Raising a lower bound with dressed operators: 10 electrons in 7 orbitals of NF at 1.50 Å

NF, with its nuclei 1.50 Å apart along z. We keep 10 electrons in 7 localized ROHF/cc-pVTZ orbitals of the triplet, and freeze the other 6. Filled in the mean field: 1 = s(F), 2 = σ(N–F), 3 = px(F), 4 = py(F). Half filled: 5 = px(N), 6 = py(N). Empty: 7 = σ*(N–F).

Let a_p and b_p remove an up and a down electron from orbital p, and E_pq = a_p†a_q + b_p†b_q. Then H = Σ h_pq E_pq + ½ Σ (pq|rs) (E_pq E_rs − δ_qr E_ps) is defined by these rounded integrals, with h_pq = h_qp and (pq|rs) = (qp|rs) = (rs|pq). Any others are set to zero. That can drop small repulsion integrals. With that and the rounding, this H is only a model of the active space. Energies are in millihartree.
h11 = −7315, h22 = −6608, h33 = −6617, h44 = −6617, h55 = −4152, h66 = −4152, h77 = −5185, h12 = −480, h17 = 112, h27 = 1073, h35 = 396, h46 = 396
(11|11) = 964, (11|22) = 665, (11|33) = 843, (11|44) = 843, (11|55) = 317, (11|66) = 317, (11|77) = 530, (22|22) = 809, (22|33) = 694, (22|44) = 694, (22|55) = 479, (22|66) = 479, (22|77) = 669, (33|33) = 866, (33|44) = 782, (33|55) = 352, (33|66) = 345, (33|77) = 547, (44|44) = 866, (44|55) = 345, (44|66) = 352, (44|77) = 547, (55|55) = 719, (55|66) = 647, (55|77) = 585, (66|66) = 719, (66|77) = 585, (77|77) = 682
(12|12) = 66, (13|13) = 154, (14|14) = 154, (15|15) = 7, (16|16) = 7, (17|17) = 52, (23|23) = 48, (24|24) = 48, (25|25) = 14, (26|26) = 14, (27|27) = 208, (34|34) = 42, (35|35) = 29, (37|37) = 21, (46|46) = 29, (47|47) = 21, (56|56) = 36, (57|57) = 32, (67|67) = 32
(11|12) = −36, (11|17) = 60, (11|27) = −232, (11|35) = −103, (11|46) = −103, (22|12) = 78, (22|17) = −59, (22|27) = −122, (22|35) = −35, (22|46) = −35, (33|12) = 36, (33|17) = −7, (33|27) = −210, (33|35) = −96, (33|46) = −82, (44|12) = 36, (44|17) = −7, (44|27) = −210, (44|35) = −82, (44|46) = −96, (55|12) = 16, (55|17) = −47, (55|27) = 134, (55|35) = 57, (55|46) = 47, (66|12) = 16, (66|17) = −47, (66|27) = 134, (66|35) = 47, (66|46) = 57, (77|12) = 36, (77|17) = −50, (77|27) = 14
(12|17) = −55, (12|27) = −23, (13|15) = −32, (13|23) = 41, (13|37) = −19, (13|57) = 7, (14|16) = −32, (14|24) = 41, (14|47) = −19, (14|67) = 7, (15|23) = −8, (15|57) = −5, (16|24) = −8, (16|67) = −5, (17|27) = −11, (17|35) = −10, (17|46) = −10, (23|37) = −26, (23|57) = 15, (24|47) = −26, (24|67) = 15, (25|37) = 7, (25|57) = 19, (26|47) = 7, (26|67) = 19, (27|35) = 62, (27|46) = 62, (34|36) = −7, (34|45) = −7, (34|56) = 4, (35|46) = 24, (36|56) = 5, (45|56) = 5

E₀ is the lowest energy of this finite-basis H for 10 electrons with total spin 1. ⟨H⟩ is linear in the moments γ_pq = ⟨E_pq⟩ and Γ(pq|rs) = ⟨E_pq E_rs⟩ − δ_qr γ_ps, the spin-free one- and two-electron reduced density matrices (RDMs). As H is real, we can take the state to be real, with γ_pq = γ_qp and Γ(pq|rs) = Γ(rs|pq) = Γ(qp|sr). Minimizing ⟨H⟩ over all values of the moments that meet a chosen set of necessary conditions is a semidefinite program, and gives a lower bound (the variational 2-RDM method, or bootstrap).

Our operators are the excitations E_pq, the triplet excitations M_pq = √6 b_p†a_q, the singlet pairs S_pq = b_q a_p + b_p a_q, the triplet pairs T_pq = √6 a_q a_p, the hole pairs S† and T†, and c_p = √2 a_p and c†. The square roots only clear fractions. Averaging a state over all directions of its spin leaves γ and Γ unchanged, so we always do so, for trial states too. Then γ and Γ determine the averages of our operators' products. Normal ordering gives
⟨E_pq†E_rs⟩ = δ_pr γ_qs + Γ(qp|rs)
⟨M_pq†M_rs⟩ = 3δ_pr γ_qs − Γ(qp|rs) − 2Γ(qs|rp)

The N-representability conditions that we impose are:
- Sum rules, two for the number of electrons and one for the total spin: Σ γ_pp = 10, Σ_r Γ(pq|rr) = 9γ_pq and Σ Γ(pq|qp) = −34.
- Box bounds: 0 ≤ γ_pp ≤ 2, 0 ≤ Γ(pp|qq) ≤ 4, and any other γ is within ±1 and Γ within ±2.
- ⟨A†A⟩ ≥ 0 for each single operator A above.
- The square O†O has ⟨O†O⟩ ≥ 0 for every real combination O of the operators in a chosen basis, so that their moment matrix ⟨A†B⟩ is positive semidefinite. It has a block for each type of operator, and the constant 1 counts as type E. Complete blocks give the P (S, T), Q (S†, T†) and G (E, M) conditions.

This H is small enough to diagonalize, so we do that first. To make a trial state, we take the main kets of the exact lowest state, and optimize and round their amplitudes. This trial state, which we don't normalize, gives an upper bound. In its kets, pq creates the singlet pair a_p†b_q† + a_q†b_p†, pp creates a_p†b_p†, and a lone p creates a_p†.
ψ = 200|11 22 33 44 5 6⟩ − 29|11 33 44 77 5 6⟩ + 9|11 25 33 44 6 7⟩ − 9|11 33 44 67 2 5⟩ + 8|11 22 33 66 4 5⟩ − 8|11 22 44 55 3 6⟩ − 8|11 27 33 66 4 5⟩ + 8|11 27 44 55 3 6⟩ − 7|12 33 44 77 5 6⟩ − 6|15 22 33 44 6 7⟩ − 4|11 22 55 66 3 4⟩ + 4|11 27 33 44 5 6⟩ − 4|22 33 44 77 5 6⟩ + 3|11 33 66 77 4 5⟩ − 3|11 44 55 77 3 6⟩ − 3|22 33 44 56 1 7⟩ + 2|11 23 44 55 6 7⟩ − 2|11 24 33 66 5 7⟩ + 2|17 22 33 66 4 5⟩ − 2|17 22 44 55 3 6⟩ + |11 27 55 66 3 4⟩ + |12 33 66 77 4 5⟩ − |12 44 55 77 3 6⟩
Its energy is U ≈ −35617.212, and its correlation energy, counted from its first ket, is 47. The orbitals hold 2.00, 1.94, 1.99, 1.99, 1.01, 1.01 and 0.06 electrons. By the gap we mean U minus the lower bound, and by a gain or loss a rise or fall of the lower bound. We also solve with complete blocks beforehand, and use that bound and E₀ to judge our progress and decide when to stop.

We start with these operators in the basis:
Complete blocks: S, S†, T, T†
The bound is then −35698.9.

The solver's cost grows with the size of the moment matrix, so here we add dressed operators: fixed combinations of up to 8 terms, each of which takes only one row. To find candidates, we take the matrix that each block would have if it were complete, as 1 − θ times its value at the minimizer plus θ times its value in ψ. We search it for small submatrices with a negative eigenvalue, and round the lowest eigenvectors of the most promising. There are three ways to use each: imposing only its own square, adding it to the basis as one operator, so that it can mix with the others in its block, and adding each of its terms separately. Each way includes the one before. At each step we try each candidate as one operator, and keep the one that gains most. Afterwards we compare the three ways for the winner and a random sample of the others. Choices are made before rounding, and ties or very near ties are broken arbitrarily. Gains, losses and computed bounds follow from the rounded gaps, so a very small gain or loss shows as zero. Moments, matrix entries, weights and other diagnostics are each rounded from unrounded values, so they can disagree in the last digits, or show as zero when small. Numbers are computed in floating point unless they are called proved. Proved bounds are rounded outwards, and the windows between them come from the printed numbers, as do percentages. By the minimizer we mean the optimal moments, taken near their analytic centre if they aren't unique.

The dual solution is a certificate: it writes ⟨H⟩ as the bound plus nonnegative terms, such as weighted squares. A term's slack is its value in ψ, so the slacks add up to the gap and show where the bound, or ψ, falls short. In a tight certificate, an operator's square can therefore have a large weight only if the operator nearly annihilates ψ. A certificate's split into squares isn't unique, so squares that we quote in different places can come from different splits. If a square averages to −v at the minimizer, forcing it up to zero should raise the bound by about kv²/2, where k is its stiffness. A new operator often gains more than that, since it allows other squares too. One extra solve gives the stiffness of every square: 1/k = gᵀ(∇²Φ)⁻¹g, where g is the gradient of that average with respect to the independent moments, and Φ = −μ Σ log det is the interior-point solver's barrier, summed over the blocks and scalar inequalities, at the central path's point with μ = gap/200.

Step 1. The gap is 81.7. We try 11 candidates, and show 6.
Terms with most slack, taking at most one from each block: the square of T56† + T36† − T45† + 0.64 T34† with weight 13 has 22; the square of S22† − 0.52 S27† + 0.25 S77† + 0.22 S11† + … with weight 175 has 8.
The minimizer has Γ(27|35) = −0.36 (−0.08 in ψ; coefficient 124 in ⟨H⟩, counting every term with this moment), Γ(27|46) = −0.36 (−0.08 in ψ; coefficient 124 in ⟨H⟩), Γ(27|72) = −0.07 (0.00 in ψ; coefficient 208 in ⟨H⟩), γ33 = 1.88, γ44 = 1.88, γ77 = 0.18, Γ(35|53) = −0.97, Γ(35|64) = 0.12 and Γ(46|64) = −0.97. For O = E27 + 0.3 E53 + 0.3 E64,
⟨O†O⟩ = [γ77 + Γ(27|72)] + 0.09[γ33 + Γ(35|53)] + 0.09[γ44 + Γ(46|64)] + 0.6Γ(27|35) + 0.6Γ(27|46) + 0.18Γ(35|64) = 0.110 + 0.082 + 0.082 − 0.216 − 0.216 + 0.022 = −0.136, against 0.14 in ψ.
θ | O | ⟨O†O⟩ | in ψ | k | kv²/2 | gain from its square | as one operator | as separate terms
0 | E27 + 0.6 E46 + 0.5 E55 − 0.4 E44 + 0.3 E53 + 0.3 E64 + 0.3 E72 | −0.70 | 0.19 | 61 | 15 | 13.5 | 13.5 | 36.8
0 | E27 + 0.3 E53 + 0.2 E72 | −0.13 | 0.069 | 740 | 6.3 | 5.9 | 5.9 | 8.0
0 | E27 + 0.3 E53 + 0.3 E64 | −0.14 | 0.14 | 500 | 4.9 | 5.4 | 5.4 | 6.9
0 | M77 + 0.8 M27 + 0.6 M17 − 0.2 M72 + 0.1 M71 | −0.26 | 0.15 | 10 | 0.3 | 0.7 | 0.7 | 1.7
0.7 | M17 + 0.6 M77 + 0.4 M27 − 0.04 M72 | −0.15 | 0.021 | 41 | 0.5 | 0.8 | 0.8 | 1.5
0.7 | M17 + 0.6 M77 + 0.2 M27 | −0.13 | 0.018 | 41 | 0.3 | 0.6 | 0.6 | 0.8
We keep E27 + 0.6 E46 + 0.5 E55 − 0.4 E44 + 0.3 E53 + 0.3 E64 + 0.3 E72. To see why E27 and E72 go together, note that E27|11 33 44 77 5 6⟩ = E72|11 22 33 44 5 6⟩. These kets have amplitudes −29 and 200 in ψ, so they cancel in E27 + 0.14 E72. Its square averages to 0.022 in ψ, against 0.061 for E27 alone.

Step 2. The gap is 68.2. We try 11 candidates, and show 6.
The minimizer has Γ(27|66) = −0.29 (0.02 in ψ; coefficient 268 in ⟨H⟩), γ33 = 1.89, γ66 = 1.02, γ77 = 0.15, Γ(27|33) = 0.13, Γ(27|72) = −0.04, Γ(33|33) = 1.78, Γ(33|66) = 1.99 and Γ(66|66) = 0.04. For O = E66 + 0.9 E27 − 0.5 E33,
⟨O†O⟩ = [γ66 + Γ(66|66)] + 0.81[γ77 + Γ(27|72)] + 0.25[γ33 + Γ(33|33)] + 1.8Γ(27|66) − Γ(33|66) − 0.9Γ(27|33) = 1.06 + 0.09 + 0.92 − 0.52 − 1.99 − 0.12 = −0.56, against 0.044 in ψ.
θ | O | ⟨O†O⟩ | in ψ | k | kv²/2 | gain from its square | as one operator | as separate terms
0 | E27 − 0.7 E55 + 0.6 E66 + 0.4 E35 + 0.4 E53 + 0.4 E72 | −1.3 | 0.22 | 30 | 25 | 17.6 | 18.6 | 39.1
0 | E27 + 0.7 E66 − 0.6 E55 + 0.4 E72 | −0.81 | 0.17 | 37 | 12 | 9.9 | 18.7 | 30.7
0.7 | E27 + E66 − 0.5 E33 + 0.2 E72 | −0.85 | 0.019 | 49 | 18 | 17.3 | 31.3 | 38.2
0 | E66 + 0.9 E27 − 0.5 E33 | −0.56 | 0.044 | 68 | 11 | 13.2 | 33.6 | 37.8
0.7 | M17 + 0.5 M77 + 0.4 M27 − 0.03 M72 | −0.090 | 0.015 | 70 | 0.3 | 0.6 | 0.6 | 1.1
0.7 | M17 + 0.5 M77 + 0.2 M27 | −0.076 | 0.012 | 72 | 0.2 | 0.4 | 0.4 | 0.6
We keep E66 + 0.9 E27 − 0.5 E33. Note that E66|11 22 33 44 5 6⟩ = 0.5 E33|11 22 33 44 5 6⟩. So this ket of ψ is annihilated by E66 − 0.5 E33. Its square averages to 0.008 in ψ, against 1.0 for E66 alone.

Step 3. The gap is 34.6. We try 10 candidates, and show 5.
Slack in each block or other part of the certificate, leaving out any that rounds to zero: single operators 1.2, E 11.0, S 4.6, S† 8.2, T 1.1, T† 8.5.
Terms with most slack: the square of E27 + 0.42 E46 + 0.35 E55 + 0.34 E66 + … with weight 161 has 11; the square of T36† − 0.33 T45† + 0.29 T56† + 0.1 T34† with weight 28 has 3.9; the square of S27† − 0.57 S22† − 0.37 S11† − 0.23 S44† + … with weight 159 has 3.3.
The minimizer has Γ(35|66) = −0.03 (0.03 in ψ; coefficient 94 in ⟨H⟩) and Γ(35|77) = 0.11 (−0.01 in ψ; coefficient 0 in ⟨H⟩). For A = E35, B = E66, C = E33 and D = E77,
⟨A†A⟩ = γ55 + Γ(35|53) = 0.02
⟨A†B⟩ = Γ(35|66) = −0.03, ⟨B†B⟩ = γ66 + Γ(66|66) = 1.00
⟨A†C⟩ = γ35 + Γ(33|35) = 0.20, ⟨B†C⟩ = Γ(33|66) = 2.00, ⟨C†C⟩ = γ33 + Γ(33|33) = 3.89
⟨A†D⟩ = Γ(35|77) = 0.11, ⟨B†D⟩ = Γ(66|77) = 0.09, ⟨C†D⟩ = Γ(33|77) = 0.12, ⟨D†D⟩ = γ77 + Γ(77|77) = 0.16
So O = A + 0.9B − 0.5C − 0.4D has ⟨O†O⟩ = −0.33, against 0.038 in ψ.
θ | O | ⟨O†O⟩ | in ψ | k | kv²/2 | gain from its square | as one operator | as separate terms
0.7 | E35 + E66 − 0.4 E77 − 0.3 E22 − 0.2 E27 − 0.2 E33 | −0.37 | 0.011 | 33 | 2.3 | 3.4 | 3.9 | 14.8
0 | E35 + E66 − 0.5 E33 | −0.26 | 0.012 | 52 | 1.8 | 3.1 | 3.9 | 12.1
0 | E35 + 0.9 E66 − 0.5 E22 | −0.22 | 0.028 | 83 | 2.0 | 2.7 | 3.8 | 11.1
0 | E35 + 0.9 E66 − 0.5 E33 − 0.4 E77 | −0.33 | 0.038 | 37 | 2.0 | 2.8 | 3.3 | 12.8
0.7 | M27 − 0.15 M72 − 0.06 M66 − 0.05 M55 + 0.03 M71 | −0.053 | 0.010 | 220 | 0.3 | 0.9 | 0.9 | 1.0
We keep E35 + E66 − 0.4 E77 − 0.3 E22 − 0.2 E27 − 0.2 E33. The sum E22 + E77 counts the electrons in σ(N–F) and σ*(N–F) together, and that number fluctuates much less than its parts: its variance is 0.0056 in ψ, against 0.10 for E22 alone.

Step 4. The gap is 30.7. We try 11 candidates, and show 5.
The minimizer has Γ(47|76) = −0.040 (0.00 in ψ; coefficient 0 in ⟨H⟩), Γ(77|77) = 0.067 (0.047 in ψ), γ66 = 1.012, γ77 = 0.067, Γ(44|66) = 2.005, Γ(46|64) = −1.00 and Γ(46|77) = 0.039. For O = M77 − 0.7 M46,
⟨O†O⟩ = [3γ77 − 3Γ(77|77)] + 0.49[3γ66 − 2Γ(44|66) − Γ(46|64)] + 1.4[Γ(46|77) + 2Γ(47|76)] = 0.000 + 0.013 − 0.057 = −0.044, against 0.054 in ψ.
θ | O | ⟨O†O⟩ | in ψ | k | kv²/2 | gain from its square | as one operator | as separate terms
0 | E27 + 0.7 E55 − 0.7 E66 + 0.2 E72 | −0.17 | 0.034 | 110 | 1.6 | 3.8 | 14.2 | 15.3
0 | E26 + 0.2 E76 | −0.026 | 0.036 | 1400 | 0.5 | 0.5 | 0.5 | 0.6
0 | M77 − 0.7 M46 | −0.044 | 0.054 | 39 | <0.1 | 0.2 | 0.2 | 0.2
0.7 | M27 + 0.3 M35 + 0.2 M22 − 0.15 M72 − 0.05 M66 − 0.03 M55 + 0.03 M71 | −0.044 | 0.0058 | 420 | 0.4 | 1.7 | 1.7 | 1.9
0.7 | M27 − 0.15 M72 − 0.05 M66 − 0.04 M55 + 0.03 M71 | −0.038 | 0.0084 | 500 | 0.4 | 1.4 | 1.4 | 1.7
We keep E27 + 0.7 E55 − 0.7 E66 + 0.2 E72. Note that E66|11 22 33 44 5 6⟩ = E55|11 22 33 44 5 6⟩. So this ket of ψ is annihilated by E66 − E55. Its square averages to 0.012 in ψ, against 1.0 for E66 alone.

Step 5. The gap is 16.51. We try 12 candidates, and show 5.
Slack by part: single operators 1.4, E 3.2, S 4.0, S† 5.4, T 0.1, T† 2.4.
Terms with most slack: the square of E27 + 0.4 E55 + 0.4 E66 − 0.25 E33 + … with weight 289 has 3.2; the square of S22† + 0.71 S11† + 0.52 S44† + 0.52 S33† + … with weight 82 has 1.7; the square of S67 + 0.18 S26 − 0.05 S16 + 0.03 S24 + … with weight 51 has 1.7.
The minimizer has Γ(36|65) = −0.016 (0.001 in ψ; coefficient 10 in ⟨H⟩), γ66 = 1.007, Γ(36|63) = −1.002 and Γ(56|65) = −1.007. For O = E56 + 0.9 E36,
⟨O†O⟩ = [γ66 + Γ(56|65)] + 0.81[γ66 + Γ(36|63)] + 1.8Γ(36|65) = 0.000 + 0.004 − 0.029 = −0.025, against 0.0086 in ψ.
θ | O | ⟨O†O⟩ | in ψ | k | kv²/2 | gain from its square | as one operator | as separate terms
0.7 | E35 + 0.7 E46 + 0.6 E27 + 0.3 E77 + 0.2 E72 + 0.1 E53 − 0.1 E55 + 0.1 E64 | −0.065 | 0.011 | 110 | 0.23 | 0.29 | 1.77 | 4.08
0 | E56 + 0.9 E36 | −0.025 | 0.0086 | 200 | 0.06 | 0.02 | 0.02 | 0.02
0 | M77 − 0.9 M17 − 0.5 M27 | −0.049 | 0.052 | 39 | 0.05 | 0.07 | 0.07 | 0.08
0.7 | M27 + 0.5 M17 − 0.4 M77 − 0.13 M72 − 0.04 M55 − 0.04 M66 + 0.02 M71 | −0.047 | 0.0071 | 190 | 0.21 | 0.33 | 0.33 | 0.96
0.7 | M17 + 0.9 M27 − 0.4 M77 − 0.1 M72 − 0.04 M66 | −0.046 | 0.0086 | 150 | 0.16 | 0.22 | 0.22 | 0.27
We keep E35 + 0.7 E46 + 0.6 E27 + 0.3 E77 + 0.2 E72 + 0.1 E53 − 0.1 E55 + 0.1 E64. Since E46 puts an electron into the nearly full py(F), it nearly annihilates ψ, and its square averages to only 0.0064 there.

Step 6. The gap is 14.74. We try 10 candidates, and show 5.
The minimizer has Γ(67|76) = −0.096 (−0.04 in ψ; coefficient 32 in ⟨H⟩), Γ(26|67) = −0.223 (−0.11 in ψ; coefficient 38 in ⟨H⟩), γ22 = 1.91, γ27 = 0.049, γ77 = 0.103 and Γ(26|62) = −0.92. For O = E67 + 0.2 E62,
⟨O†O⟩ = [γ77 + Γ(67|76)] + 0.04[γ22 + Γ(26|62)] + 0.4[γ27 + Γ(26|67)] = 0.007 + 0.040 − 0.070 = −0.023, against 0.034 in ψ.
θ | O | ⟨O†O⟩ | in ψ | k | kv²/2 | gain from its square | as one operator | as separate terms
0 | E67 + 0.4 E42 + 0.2 E62 | −0.033 | 0.025 | 480 | 0.26 | 0.08 | 0.08 | 0.32
0 | E67 + 0.2 E62 | −0.023 | 0.034 | 360 | 0.10 | 0.03 | 0.03 | 0.03
0.7 | E77 + 0.9 E22 − 0.8 E55 − 0.6 E12 − 0.6 E46 − 0.5 E33 − 0.3 E21 | −0.073 | 0.0031 | 39 | 0.10 | 0.21 | 0.38 | 2.50
0.7 | E22 + E77 − 0.7 E55 − 0.63 E33 − 0.3 E21 | −0.043 | 0.0023 | 86 | 0.08 | 0.09 | 0.28 | 1.40
0 | E25 + 0.2 E75 | −0.017 | 0.036 | 450 | 0.07 | 0.03 | 0.03 | 0.03
We keep E77 + 0.9 E22 − 0.8 E55 − 0.6 E12 − 0.6 E46 − 0.5 E33 − 0.3 E21. The sum E33 + E55 counts the electrons in px(F) and px(N) together, and that number fluctuates much less than its parts: its variance is 0 in ψ, against 0.0064 for E33 alone.

Step 7. The gap is 14.36. We try 11 candidates, and show 5.
The minimizer has Γ(67|76) = −0.081 (−0.04 in ψ; coefficient 32 in ⟨H⟩), Γ(26|67) = −0.219 (−0.11 in ψ; coefficient 38 in ⟨H⟩), γ22 = 1.907 (1.940 in ψ), γ27 = 0.052, γ77 = 0.102, Γ(24|42) = −1.900, Γ(24|62) = −0.030, Γ(24|67) = −0.012 and Γ(26|62) = −0.94. For O = E67 + 0.7 E42 + 0.2 E62,
⟨O†O⟩ = [γ77 + Γ(67|76)] + 0.49[γ22 + Γ(24|42)] + 0.04[γ22 + Γ(26|62)] + 1.4Γ(24|67) + 0.4[γ27 + Γ(26|67)] + 0.28Γ(24|62) = 0.021 + 0.003 + 0.039 − 0.017 − 0.067 − 0.008 = −0.029, against 0.019 in ψ.
θ | O | ⟨O†O⟩ | in ψ | k | kv²/2 | gain from its square | as one operator | as separate terms
0 | E67 + 0.7 E42 + 0.2 E62 | −0.029 | 0.019 | 490 | 0.21 | 0.21 | 0.21 | 0.35
0.7 | E42 + 0.9 E67 − 0.7 E47 + 0.15 E62 | −0.037 | 0.0043 | 140 | 0.10 | 0.17 | 0.17 | 0.36
0.7 | E42 + 0.7 E67 + 0.1 E62 | −0.020 | 0.0022 | 820 | 0.16 | 0.25 | 0.25 | 0.35
0 | E27 + E66 − 0.52 E33 + 0.2 E72 − 0.1 E71 | −0.020 | 0.023 | 590 | 0.12 | 0.15 | 2.58 | 3.33
0.7 | M17 + 0.2 M77 + 0.03 M72 + 0.02 M55 + 0.02 M66 − 0.02 M71 | −0.011 | 0.0016 | 960 | 0.06 | 0.10 | 0.10 | 0.13
We keep E27 + E66 − 0.52 E33 + 0.2 E72 − 0.1 E71.

Step 8. The gap is 11.78. We try 10 candidates, and show 6.
Terms with most slack: the square of S57 + 0.18 S25 + 0.1 S37 − 0.05 S15 + … with weight 49 has 1.6; the square of E27 + 0.31 E55 + 0.3 E66 + 0.3 E35 + … with weight 304 has 1.5.
The off-diagonal moments that lower the minimizer's energy most, relative to ψ, are Γ(27|44) = 0.069 (0.049 in ψ; coefficient −420 in ⟨H⟩), Γ(27|27) = −0.31 (−0.27 in ψ; coefficient 208 in ⟨H⟩) and Γ(11|27) = 0.060 (0.045 in ψ; coefficient −464 in ⟨H⟩).
The minimizer has Γ(26|67) = −0.199 (−0.11 in ψ; coefficient 38 in ⟨H⟩), Γ(24|67) = −0.016 (−0.007 in ψ; coefficient 30 in ⟨H⟩), Γ(67|76) = −0.046 (−0.035 in ψ; coefficient 32 in ⟨H⟩), γ22 = 1.929, γ27 = 0.029, γ77 = 0.082, Γ(24|42) = −1.919, Γ(24|62) = −0.032 and Γ(26|62) = −0.97. For O = E67 + 0.9 E42 + 0.2 E62,
⟨O†O⟩ = [γ77 + Γ(67|76)] + 0.81[γ22 + Γ(24|42)] + 0.04[γ22 + Γ(26|62)] + 1.8Γ(24|67) + 0.4[γ27 + Γ(26|67)] + 0.36Γ(24|62) = 0.036 + 0.008 + 0.038 − 0.029 − 0.068 − 0.012 = −0.027, against 0.015 in ψ.
θ | O | ⟨O†O⟩ | in ψ | k | kv²/2 | gain from its square | as one operator | as separate terms
0 | E67 + 0.6 E42 − 0.6 E47 + 0.2 E62 − 0.1 E61 | −0.034 | 0.021 | 170 | 0.10 | 0.16 | 0.16 | 0.57
0 | E67 + 0.9 E42 + 0.2 E62 | −0.027 | 0.015 | 470 | 0.17 | 0.32 | 0.32 | 0.42
0.7 | E42 − E47 + 0.9 E67 + 0.2 E62 − 0.04 E61 | −0.045 | 0.0066 | 90 | 0.09 | 0.18 | 0.18 | 0.57
0.7 | E42 + 0.6 E67 + 0.1 E62 | −0.014 | 0.0014 | 1200 | 0.12 | 0.28 | 0.28 | 0.42
0 | E57 + 0.7 E32 + 0.2 E52 | −0.018 | 0.019 | 600 | 0.10 | 0.12 | 0.12 | 0.17
0 | M27 − 0.4 M17 − 0.4 M77 − 0.16 M72 − 0.1 M55 − 0.1 M66 + 0.04 M71 | −0.037 | 0.030 | 310 | 0.21 | 0.51 | 0.51 | 0.80
We keep M27 − 0.4 M17 − 0.4 M77 − 0.16 M72 − 0.1 M55 − 0.1 M66 + 0.04 M71. Note that M27|11 33 44 77 5 6⟩ = −M72|11 22 33 44 5 6⟩. These kets have amplitudes −29 and 200 in ψ, so they cancel in M27 − 0.14 M72. Its square averages to 0.029 in ψ, against 0.15 for M27 alone.

Step 9. The gap is 11.27. We try 12 candidates, and show 5.
The minimizer has γ22 = 1.928 (1.940 in ψ) and Γ(12|77) = 0.041 (0.028 in ψ; coefficient 72 in ⟨H⟩). For A = E12 and B = E77,
⟨A†A⟩ = γ22 + Γ(12|21) = 0.0094
⟨A†B⟩ = Γ(12|77) = 0.0411, ⟨B†B⟩ = γ77 + Γ(77|77) = 0.161
So O = A − 0.25B has ⟨O†O⟩ = −0.0011, against 0.00053 in ψ.
θ | O | ⟨O†O⟩ | in ψ | k | kv²/2 | gain from its square | as one operator | as separate terms
0 | E67 + 0.9 E42 + 0.2 E62 | −0.028 | 0.015 | 490 | 0.19 | 0.35 | 0.35 | 0.44
0 | E47 − E67 − 0.6 E42 + 0.5 E26 − 0.2 E62 + 0.1 E76 | −0.060 | 0.022 | 93 | 0.17 | 0.25 | 0.25 | 0.65
0 | E12 − 0.25 E77 | −0.0011 | 0.00053 | 100000 | 0.06 | 0.08 | 0.27 | 0.96
0 | E32 + E57 + 0.2 E52 | −0.018 | 0.014 | 450 | 0.07 | 0.10 | 0.10 | 0.13
0.7 | M17 + 0.35 M27 − 0.02 M72 − 0.01 M71 − 0.003 M64 | −0.0018 | 0.00022 | 48000 | 0.08 | 0.09 | 0.09 | 0.20
We keep E67 + 0.9 E42 + 0.2 E62. Since E42 puts an electron into the nearly full py(F), it nearly annihilates ψ, and its square averages to only 0.0056 there.

Step 10. The gap is 10.92. We try 10 candidates, and show 5.
The minimizer has Γ(26|67) = −0.21 (−0.11 in ψ; coefficient 38 in ⟨H⟩) and Γ(47|67) = −0.06 (0.00 in ψ; coefficient 0 in ⟨H⟩). For A = E26, B = E47, C = E16 and D = E76,
⟨A†A⟩ = γ66 + Γ(26|62) = 0.036
⟨A†B⟩ = Γ(26|74) = −0.002, ⟨B†B⟩ = γ77 + Γ(47|74) = 0.002
⟨A†C⟩ = Γ(16|62) = −0.013, ⟨B†C⟩ = Γ(16|74) = 0.000, ⟨C†C⟩ = γ66 + Γ(16|61) = 0.01
⟨A†D⟩ = Γ(26|67) = −0.209, ⟨B†D⟩ = Γ(47|67) = −0.058, ⟨C†D⟩ = Γ(16|67) = 0.08, ⟨D†D⟩ = γ66 + Γ(67|76) = 0.98
So O = A + 0.8B − 0.4C + 0.3D has ⟨O†O⟩ = −0.038, against 0.063 in ψ.
θ | O | ⟨O†O⟩ | in ψ | k | kv²/2 | gain from its square | as one operator | as separate terms
0 | E26 + 0.8 E47 − 0.4 E16 + 0.3 E76 | −0.038 | 0.063 | 300 | 0.22 | 0.19 | 0.27 | 0.31
0.7 | E32 + 0.9 E57 − 0.6 E37 − 0.3 E31 + 0.14 E52 − 0.04 E51 | −0.033 | 0.0028 | 240 | 0.13 | 0.16 | 0.16 | 0.47
0.7 | E32 + 0.7 E57 + 0.1 E52 | −0.016 | 0.0022 | 1200 | 0.15 | 0.21 | 0.21 | 0.32
0 | E26 − 0.3 E42 + 0.2 E76 | −0.012 | 0.036 | 850 | 0.06 | 0.06 | 0.07 | 0.11
0.7 | M47 − 0.2 M67 − 0.04 M62 − 0.02 M76 | −0.011 | 0.0022 | 620 | 0.04 | 0.07 | 0.07 | 0.09
We keep E26 + 0.8 E47 − 0.4 E16 + 0.3 E76.

Step 11. The gap is 10.65. We try 10 candidates, and show 5.
The minimizer has Γ(77|77) = 0.077 (0.047 in ψ) and Γ(46|77) = −0.027 (−0.008 in ψ; coefficient 0 in ⟨H⟩). For A = M77, B = M46, C = M27 and D = M72,
⟨A†A⟩ = 3γ77 − 3Γ(77|77) = 0.022
⟨A†B⟩ = −Γ(46|77) − 2Γ(47|76) = 0.0275, ⟨B†B⟩ = 3γ66 − 2Γ(44|66) − Γ(46|64) = 0.032
⟨A†C⟩ = −3Γ(27|77) = 0.027, ⟨B†C⟩ = −2Γ(24|67) − Γ(27|64) = −0.010, ⟨C†C⟩ = 3γ77 − 2Γ(22|77) − Γ(27|72) = 0.199
⟨A†D⟩ = 3γ27 − 3Γ(27|77) = 0.076, ⟨B†D⟩ = −2Γ(26|47) − Γ(27|46) = 0.072, ⟨C†D⟩ = −3Γ(27|27) = 0.90, ⟨D†D⟩ = 3γ22 − 2Γ(22|77) − Γ(27|72) = 5.74
So O = A − 0.9B − 0.5C + 0.1D has ⟨O†O⟩ = −0.018, against 0.052 in ψ.
θ | O | ⟨O†O⟩ | in ψ | k | kv²/2 | gain from its square | as one operator | as separate terms
0 | E57 + 0.7 E32 − 0.5 E37 − 0.2 E31 + 0.2 E52 − 0.1 E51 | −0.028 | 0.018 | 300 | 0.12 | 0.13 | 0.13 | 0.36
0 | E57 + 0.9 E32 + 0.2 E52 | −0.021 | 0.015 | 690 | 0.15 | 0.21 | 0.21 | 0.24
0.7 | E32 + 0.8 E57 − 0.6 E37 − 0.3 E31 + 0.14 E52 − 0.04 E51 | −0.025 | 0.0019 | 320 | 0.10 | 0.13 | 0.13 | 0.36
0 | M77 − 0.9 M46 − 0.5 M27 + 0.1 M72 | −0.018 | 0.052 | 50 | 0.01 | 0.01 | 0.11 | 0.26
0 | M47 − 0.3 M67 − 0.04 M62 | −0.013 | 0.0035 | 490 | 0.04 | 0.08 | 0.08 | 0.08
We keep E57 + 0.9 E32 + 0.2 E52.

Step 12. The gap is 10.44. We try 12 candidates, and show 5.
The minimizer has Γ(11|77) = 0.17 (0.12 in ψ) and Γ(77|77) = 0.072 (0.047 in ψ). For A = M17, B = M77, C = M46 and D = M35,
⟨A†A⟩ = 3γ77 − 2Γ(11|77) − Γ(17|71) = 0.019
⟨A†B⟩ = −3Γ(17|77) = −0.027, ⟨B†B⟩ = 3γ77 − 3Γ(77|77) = 0.056
⟨A†C⟩ = −2Γ(14|67) − Γ(17|64) = 0.006, ⟨B†C⟩ = −Γ(46|77) − 2Γ(47|76) = 0.038, ⟨C†C⟩ = 3γ66 − 2Γ(44|66) − Γ(46|64) = 0.032
⟨A†D⟩ = −2Γ(13|57) − Γ(17|53) = 0.002, ⟨B†D⟩ = −Γ(35|77) − 2Γ(37|75) = 0.024, ⟨C†D⟩ = −2Γ(34|65) − Γ(35|64) = 0.008, ⟨D†D⟩ = 3γ55 − 2Γ(33|55) − Γ(35|53) = 0.020
So O = A + B − 0.8C − 0.6D has ⟨O†O⟩ = −0.045, against 0.051 in ψ.
θ | O | ⟨O†O⟩ | in ψ | k | kv²/2 | gain from its square | as one operator | as separate terms
0 | E55 − 0.9 E46 + 0.6 E17 − 0.6 E77 − 0.5 E22 + 0.5 E27 + 0.2 E21 | −0.030 | 0.0077 | 120 | 0.05 | 0.08 | 0.34 | 1.71
0.7 | E46 − 0.8 E17 − 0.7 E55 − 0.5 E27 + 0.4 E77 + 0.32 E22 | −0.022 | 0.0043 | 170 | 0.04 | 0.06 | 0.35 | 1.49
0 | M17 + M77 − 0.8 M46 − 0.6 M35 | −0.045 | 0.051 | 20 | 0.02 | 0.03 | 0.13 | 0.44
0.7 | M17 + 0.2 M27 − 0.2 M46 + 0.2 M77 − 0.01 M71 | −0.0084 | 0.0019 | 820 | 0.03 | 0.03 | 0.04 | 0.45
0 | M47 − 0.3 M67 − 0.04 M62 − 0.04 M76 | −0.022 | 0.0082 | 390 | 0.09 | 0.16 | 0.16 | 0.19
We keep E46 − 0.8 E17 − 0.7 E55 − 0.5 E27 + 0.4 E77 + 0.32 E22. The sum E22 + E77 counts the electrons in σ(N–F) and σ*(N–F) together, and that number fluctuates much less than its parts: its variance is 0.0056 in ψ, against 0.11 for E77 alone.

Step 13. The gap is 10.09. We try 12 candidates, and show 6.
Slack by part: single operators 0.9, E 2.7, M 0.5, S 1.9, S† 2.5, T† 1.6.
θ | O | ⟨O†O⟩ | in ψ | k | kv²/2 | gain from its square | as one operator | as separate terms
0 | E17 − E55 + 0.5 E22 + 0.4 E77 | −0.018 | 0.011 | 210 | 0.03 | 0.09 | 0.42 | 0.88
0.7 | E17 − 0.9 E55 − 0.7 E27 + 0.47 E44 − 0.14 E72 − 0.1 E64 − 0.06 E53 + 0.05 E71 | −0.031 | 0.0032 | 270 | 0.13 | 0.37 | 0.68 | 1.43
0 | E56 + 0.6 E34 | −0.0080 | 0.0010 | 1400 | 0.04 | 0.14 | 0.14 | 0.18
0 | E65 + 0.6 E43 + 0.6 E45 | −0.012 | 0.0017 | 840 | 0.06 | 0.20 | 0.20 | 0.21
0 | E25 + E37 + 0.2 E75 | −0.014 | 0.037 | 430 | 0.04 | 0.02 | 0.09 | 0.11
0 | M17 + 0.9 M46 + 0.8 M27 − 0.8 M77 − 0.1 M72 | −0.043 | 0.033 | 60 | 0.06 | 0.12 | 0.26 | 0.50
We keep E17 − 0.9 E55 − 0.7 E27 + 0.47 E44 − 0.14 E72 − 0.1 E64 − 0.06 E53 + 0.05 E71. Note that E55|11 22 33 44 5 6⟩ = 0.5 E44|11 22 33 44 5 6⟩. So this ket of ψ is annihilated by E55 − 0.5 E44. Its square averages to 0.008 in ψ, against 1.0 for E55 alone.

Step 14. The gap is 9.41. We try 11 candidates, and show 5.
θ | O | ⟨O†O⟩ | in ψ | k | kv²/2 | gain from its square | as one operator | as separate terms
0 | E25 + 0.8 E37 − 0.4 E15 + 0.2 E75 | −0.019 | 0.040 | 410 | 0.07 | 0.07 | 0.15 | 0.20
0.7 | E12 + E66 − 0.8 E77 + 0.75 E44 − 0.65 E11 − 0.6 E22 | −0.019 | 0.0012 | 410 | 0.07 | 0.25 | 0.51 | 0.83
0 | E12 − 0.24 E77 | −0.0012 | 0.00053 | 180000 | 0.13 | 0.21 | 0.34 | 0.35
0.7 | M27 + 0.9 M46 − 0.5 M77 + 0.4 M35 + 0.3 M22 − 0.14 M72 − 0.05 M55 + 0.03 M71 | −0.063 | 0.011 | 150 | 0.30 | 0.44 | 0.66 | 0.70
0.7 | M17 + M27 + 0.6 M46 − 0.4 M77 − 0.1 M72 − 0.04 M55 | −0.040 | 0.0076 | 340 | 0.27 | 0.40 | 0.56 | 0.69
We keep M27 + 0.9 M46 − 0.5 M77 + 0.4 M35 + 0.3 M22 − 0.14 M72 − 0.05 M55 + 0.03 M71.

Step 15. The gap is 8.75. We try 11 candidates, and show 5.
Terms with most slack: the square of S26† − 0.39 S14† + 0.21 S67† − 0.17 S47† + … with weight 28 has 0.9; the square of E67 + 0.9 E42 − 0.2 E26 + 0.2 E62 + … with weight 52 has 0.9.
θ | O | ⟨O†O⟩ | in ψ | k | kv²/2 | gain from its square | as one operator | as separate terms
0.7 | E65 + 0.8 E43 + 0.7 E45 | −0.011 | 0.0008 | 820 | 0.05 | 0.15 | 0.15 | 0.16
0 | E12 − 0.23 E77 | −0.00094 | 0.00055 | 190000 | 0.08 | 0.14 | 0.24 | 0.25
0 | M12 + 0.5 M22 | −0.0018 | 0.0029 | 20000 | 0.03 | 0.04 | 0.08 | 0.12
0 | M37 + 0.5 M32 + 0.3 M25 − 0.1 M75 − 0.04 M52 − 0.03 M73 | −0.024 | 0.037 | 150 | 0.04 | 0.03 | 0.03 | 0.09
0.7 | M37 − 0.1 M57 − 0.05 M52 − 0.02 M75 | −0.0068 | 0.0015 | 1100 | 0.03 | 0.06 | 0.06 | 0.09
We keep E12 − 0.23 E77.

With 15 dressed operators, the bound is −35625.72 and the gap is 8.51. We stop here to keep the program small. The operators' squares alone would leave a gap of 46.1, and their separate terms (36 operators) would leave 7.27.
For comparison, a greedy search with up to 15 plain operators, which also adds many operators at once and prunes them, picks these, with the gap after each: E27, E35, E44, E55, E64, E66 and E72 → 26.75; E46 → 18.78; E53 → 13.93; E71 → 12.45; E22 → 11.35; E17 → 11.11; E33 → 10.92; the constant → 10.55; E12 → 10.30.

Completing every block, which gives all of P, Q and G, would leave a gap of 5.99. Adding the T1 and T2 conditions as well, ⟨O†O + OO†⟩ ≥ 0 for every cubic O, would leave 1.134.

The sum-of-squares certificate for the conditions that we chose, rounded to rational numbers and verified in exact arithmetic, proves E₀ ≥ −35625.72. These are some of its main squares:
weight | operator | slack
339 | S11† + 0.14 S17† + 0.11 S33† + 0.11 S44† + … | 0.4
324 | E27 + 0.38 E66 + 0.36 E55 + 0.31 E35 + … | 0.6
254 | S12† − 0.57 S17† + 0.33 S22† − 0.13 S27† + … | 0.01
191 | T24† + 0.35 T47† − 0.03 T67† + … | 0.02
190 | T23† + 0.33 T37† + 0.08 T15† − 0.03 T57† + … | 0.01
65 | S22† − 0.17 S27† + 0.15 S77† + 0.09 S46† + … | 0.1

With the trial state, we have proved −35625.72 ≤ E₀ ≤ −35617.21, a window of 8.51, or 18% of ψ's correlation energy. Our earlier diagonalization gave E₀ ≈ −35617.98, so the lower bound is off by 7.74 and the upper by 0.77.